The ground-state spin of Mn₁₂ as a ring of 11 with one edge capped

All 12 sites are Mn³⁺ (s = 2). H = Σ J Sᵢ·Sⱼ over 13 bonds (model values, cm⁻¹):
J = 12 on 1–2, 1–11, 2–3, 3–4, 4–5, 5–6, 6–7, 7–8, 8–9, 9–10, 10–11
J = 10 on 1–12, 2–12
Without diagonalizing, which total spin from 0 to 24 has the least energy E(S)? M is the total Sᶻ.

Bounds are rounded outwards (lower ones down, upper ones up). Differences and the percentage come from the printed bounds.

Lieb–Mattis fails on the loop 1–2–12–1, with its 3 antiferromagnetic bonds. A best collinear state turns 3, 5, 7, 9, 11, 12 down and frustrates 1–2, for an energy −608 + 2×48 = −512 and |M| = 0. A matrix-product state certifies E(1) ≤ −646.25. Any sector with a lower bound above that is out.

Split H − 48M into solvable pieces, whose minima add up to a lower bound. S(A) sums the spins on the sites A, and a ⊗ b → c gives the sizes of two spins and of their sum. M′ is a piece's own M:
  2 S₁·S₂ is least at 2 ⊗ 2 → 0: 2×(−6) = −12
  12 S₁·S₁₁ − 24M′ is least at 2 ⊗ 2 → 1: 12×(−5) − 24×1 = −84; likewise S₂·S₃
  12 S₃·S₄ − 24M′ is least at 2 ⊗ 2 → 1: 12×(−5) − 24×1 = −84; likewise S₁₀·S₁₁
  12 S₄·S₅ − 24M′ is least at 2 ⊗ 2 → 1: 12×(−5) − 24×1 = −84; likewise S₉·S₁₀
  12 S₅·S₆ − 24M′ is least at 2 ⊗ 2 → 1: 12×(−5) − 24×1 = −84; likewise S₈·S₉
  12 S₆·S₇ − 24M′ is least at 2 ⊗ 2 → 1: 12×(−5) − 24×1 = −84; likewise S₇·S₈
  5 S(1,2,12)² − 24M′ is least at spin 2: 5×6 − 24×2 = −18
Bonds in several pieces get their full J: 10 + 2 = 12 on 1–2 (and bonds equivalent by symmetry). The pieces' fields total 2×24 = 48 on 1…11; 24 on 12. The field missing on single spins costs at most 24×2 = 48. Subtract the squares' s(s+1) terms, 90. The sum is −12 − 2×84 − 2×84 − 2×84 − 2×84 − 2×84 − 18 − 48 − 90 = −1008, so at M = S, E(S) ≥ −1008 + 48S. That reaches −646.25 at S ≈ 7.54, and excludes S ≥ 8.

A moment bound minimizes ⟨H⟩ requiring only ⟨O†O⟩ ≥ 0 for spin polynomials O of a given degree (at degree 3, scalars and vectors on connected sites), and that S² acts as S(S+1) in the moments used. Optimality adds two facts about a sector's lowest state: ⟨[H, Sᵢ·Sⱼ×Sₖ]⟩ = 0, and ⟨[O, [H, O]]⟩ ≥ 0 for O = Σ c Sᵢ·Sⱼ. Certified bounds on E(S) (costs are for S = 1), with a dash where one wasn't run:
S | multiplets | degree 1 (36 moments, <0.1 s) ≥ | degree 2 (1167, 1 s) ≥ | + optimality (1167, 3 s) ≥ | + degree 3 (2239, 10 s) ≥ | trial ≤
0 | 383,251 | −789.83 | −648.68 | −647.40 | −643.83 | −641.67
1 | 1,106,886 | −800.43 | −652.59 | −651.30 | −648.19 | −646.25
2 | 1,709,566 | −794.69 | −647.10 | −645.62 | −642.39 | −637.91
3 | 2,134,286 | −784.51 | −637.21 | – | – | –
4 | 2,353,626 | −770.73 | −623.19 | – | – | –
5 | 2,371,666 | −753.22 | −604.75 | – | – | –
6 | 2,219,426 | −731.85 | −581.75 | – | – | –
7 | 1,945,581 | −706.52 | −554.09 | – | – | –
The spins not listed are already excluded.

Degree 1 removes none; degree 2 removes S = 3 to 7; optimality removes S = 2; degree 3 removes S = 0. E(1) is enclosed to 1.94 cm⁻¹ (0.30% of 646.25). So the ground state has S = 1, and not the collinear 0. The lowest level of another spin lies between −643.83 + 646.25 = 2.42 and −641.67 + 648.19 = 6.52 cm⁻¹ higher.

Uncertified mean ⟨Sᶻᵢ⟩ at M = S = 1 in the last relaxation (trial state in brackets): −0.54 (−0.54) on {1,2}, 0.66 (0.69) on {3,11}, −0.69 (−0.72) on {4,10}, 0.78 (0.82) on {5,9}, −0.77 (−0.81) on {6,8}, 0.82 (0.86) on {7}, 1.27 (1.25) on {12}. Over all sites they add up to M, apart from rounding.